Energy bounds for the spin-1 Heisenberg chain with bonds from the substitution A → AB, B → AAAA

An infinite chain has spins Sₙ of length 1 (ħ = 1). A bond of type A adds Sₙ·Sₙ₊₁ to H, and one of type B adds −Sₙ·Sₙ₊₁. The letters are those of the infinite word that A → AB, B → AAAA generates. Bound the ground-state energy per site, e.

Bounds are rounded outwards (lower ones down, upper ones up). Gaps come from the printed bounds.

The word begins ABAAAAABABABABABAAAAABAA. The letter counts transform by [[1, 4], [1, 0]], with leading eigenvalue (1 + √17)/2, so A and B have frequencies (7 − √17)/4 and (−3 + √17)/4. Counting longer words in the substituted ones gives theirs likewise. Share each term equally among the windows of three spins that hold it. H is the sum of the windows' operators, so e is at least the mean of their lowest levels.

bonds | frequency | operator | lowest level
AA | (5 − √17)/2 | 0.5 S₁·S₂ + 0.5 S₂·S₃ | −1.5
AB | (−3 + √17)/4 | 0.5 S₁·S₂ − 0.5 S₂·S₃ | −√7/2 ≈ −1.3229
BA | (−3 + √17)/4 | −0.5 S₁·S₂ + 0.5 S₂·S₃ | −√7/2 ≈ −1.3229

So e ≥ −1.4006.

On four spins equal shares give −1.4140. Shares may depend on the word, if they still add up along the chain. These optimized and rounded ones do better:

bonds | frequency | operator | lowest level
AAA | (15 − 3√17)/8 | 0.25 S₁·S₂ + 0.5 S₂·S₃ + 0.25 S₃·S₄ | −1.5
AAB | (5 − √17)/8 | 0.25 S₁·S₂ + 0.75 S₂·S₃ − 0.5 S₃·S₄ | −1.9732
ABA | (−3 + √17)/4 | 0 | 0
BAA | (5 − √17)/8 | −0.5 S₁·S₂ + 0.75 S₂·S₃ + 0.25 S₃·S₄ | −1.9732
BAB | (−11 + 3√17)/8 | −0.5 S₁·S₂ + S₂·S₃ − 0.5 S₃·S₄ | −√7 ≈ −2.6458

So e ≥ −1.3787.

On five spins equal shares give −1.3588. These optimized and rounded ones do better:

bonds | frequency | operator | lowest level
AAAA | (5 − √17)/4 | 0.15 S₁·S₂ + 0.35 S₂·S₃ + 0.35 S₃·S₄ + 0.15 S₄·S₅ | −1.4373
AAAB | (5 − √17)/8 | 0.15 S₁·S₂ + 0.35 S₂·S₃ + 0.5 S₃·S₄ − 0.25 S₄·S₅ | −1.6992
AABA | (5 − √17)/8 | 0.15 S₁·S₂ + 0.25 S₂·S₃ − 0.25 S₃·S₄ + 0.1 S₄·S₅ | −0.9772
ABAA | (5 − √17)/8 | 0.1 S₁·S₂ − 0.25 S₂·S₃ + 0.25 S₃·S₄ + 0.15 S₄·S₅ | −0.9772
ABAB | (−11 + 3√17)/8 | 0.1 S₁·S₂ − 0.3 S₂·S₃ + 0.4 S₃·S₄ − 0.2 S₄·S₅ | −1.2753
BAAA | (5 − √17)/8 | −0.25 S₁·S₂ + 0.5 S₂·S₃ + 0.35 S₃·S₄ + 0.15 S₄·S₅ | −1.6992
BABA | (−11 + 3√17)/8 | −0.2 S₁·S₂ + 0.4 S₂·S₃ − 0.3 S₃·S₄ + 0.1 S₄·S₅ | −1.2753

So e ≥ −1.3384.

From above, cut the chain into blocks in symmetrized ground states, so that cut bonds average to zero. For example, open blocks have ground energies −2.000 for A, −1.000 for B, −4.646 for AAA, −3.871 for AAB, −4.459 for ABA and −3.585 for BAB. Optimized cuts give e ≤ −0.99999 for blocks of up to 2 spins, −1.135 for 4, −1.194 for 6, −1.214 for 8 and −1.233 for 10. With up to six, the main blocks are AAAAA (54% of the spins), ABABA (30%) and ABAAA (8%). After 7 substitutions A and B become blocks of 622 and 984 spins that tile the chain with the frequencies of A and B. On them, matrix-product states of bond dimension 16 have energies of at most −804.67 and −1279.70, so the mean energy over the mean length gives e ≤ −1.296.

In the optimized lower bounds below, each window may pass to the next any operator on their common spins, which can beat the shares printed above. A gap is the distance to −1.296, as a fraction of |e| ≈ 1.296.

spins | words | equal shares | gap | optimized | gap | time
3 | 3 | −1.4006 | 8.1% | −1.4006 | 8.1% | 0.1 s
4 | 5 | −1.4140 | 9.1% | −1.377 | 6.3% | 0.4 s
5 | 7 | −1.3588 | 4.8% | −1.337 | 3.2% | 0.9 s
6 | 10 | −1.358 | 4.8% | −1.318 | 1.7% | 6 s

Hence −1.318 ≤ e ≤ −1.296. The lower bound comes from the optimized windows of six spins in this table, by a separate certificate that is not printed.